The transverse-field Ising model on a 10-site fragment of the body-centred cubic lattice, at Γ = 4

With Pauli matrices on 10 sites, H = C − Γ Σ Xᵢ and C = Σ J ZᵢZⱼ over 16 bonds:
J = 1 on 1–4, 1–6, 2–4, 2–5, 2–6, 2–7, 3–5, 3–7, 4–8, 4–9, 5–9, 5–10, 6–8, 6–9, 7–9, 7–10
Bound the lowest energy E₀.

Bounds are rounded outwards (lower ones down, upper ones up), and the values g(b) are rounded down before they are summed. Errors come from the printed bounds.

C is least, −16, in 2 configurations, such as {4,5,6,7} down. So −16 − 10×4 = −56 ≤ E₀ ≤ −40, the energy with every X = 1. Give each site half of its bonds' energy, of size at most ½Σ|J|. Xᵢ anticommutes with that, so E₀ ≥ −4×√(4² + 1²) − 6×√(4² + 2²) ≥ −43.326.

No off-diagonal element is positive, so E₀ ≥ min Hψ/ψ over configurations, for any ψ > 0 (Barta). Take ψ = r^(C/2) with r = 0.886. If flipping site i raises C by 2bᵢ, then Hψ/ψ = Σ g(bᵢ) with g(b) = −b/2 − 4×0.886ᵇ, which is at least −4.465 at b = 4, −4.14 at 2, −4 at 0, −4.096 at −2, −4.492 at −4. The worst configuration at each value of C:
C | configurations | down spins of the worst | Hψ/ψ
−16 | 2 | {4,5,6,7} | 6g(4) + 4g(2) ≥ −43.35
−12 | 8 | {1,4,5,6,7} | 4g(4) + 5g(2) + g(−2) ≥ −42.656
−8 | 56 | {4,5,6} | 3g(4) + 4g(2) + 2g(0) + g(−4) ≥ −42.447
−4 | 184 | {1,4,5,6} | g(4) + 5g(2) + 2g(0) + g(−2) + g(−4) ≥ −41.753
0 | 524 | {4,6} | 2g(4) + 2g(2) + 2g(0) + 2g(−2) + 2g(−4) ≥ −42.386
4 | 184 | {1,4,6} | 3g(2) + 2g(0) + 3g(−2) + 2g(−4) ≥ −41.692
8 | 56 | {1,8} | 2g(2) + 2g(0) + 2g(−2) + 4g(−4) ≥ −42.44
12 | 8 | {1} | g(2) + 5g(−2) + 4g(−4) ≥ −42.588
16 | 2 | {} | 4g(−2) + 6g(−4) ≥ −43.336
So Barta's bound is E₀ ≥ −43.35.

The eigenvector certifies −41.10498 ≤ E₀ ≤ −41.10497. It has mean X ≈ 0.97, and weight ≈ 0.019 on the 2 minima of C. Optimized Barta and Rayleigh bounds, with sizes counted after symmetry, and errors from that upper end relative to the 1.10497 that it gains below −40:
  log ψ ∝ C (1 parameter): −43.344 (203%) and −41.075 (2.7%)
  a weight per bond (2 parameters): −43.256 (195%) and −41.076 (2.6%)
  + ZᵢZⱼ at distance 2 (7 parameters): −41.343 (22%) and −41.10406 (0.082%)
  + all ZᵢZⱼ (9 parameters): −41.195 (8.1%) and −41.10477 (0.018%)
  + any function of each bᵢ (13 parameters): −41.146 (3.7%) and −41.10491 (<0.01%)
Minimizing ⟨H⟩ subject only to ⟨O†O⟩ ≥ 0 needs no enumeration. It gives −41.140 (3.2%; 30 moments) with O spanned by 1 and single Paulis, −41.140 (3.2%; 46 moments) with bond ZZ too and −41.10544 (0.043%; 170 moments, 0.3 s) with all bond strings.

The two simple lower bounds at other fields, each retuned:
Γ | anticommutation ≥ | r | Barta ≥ | E₀ ≤
0.25 | −16.22 | 0.482 | −16.32 | −16.10
1 | −19.08 | 0.688 | −19.24 | −17.73
3 | −34.29 | 0.854 | −34.33 | −31.60
10 | −101.39 | 0.9515 | −101.40 | −100.40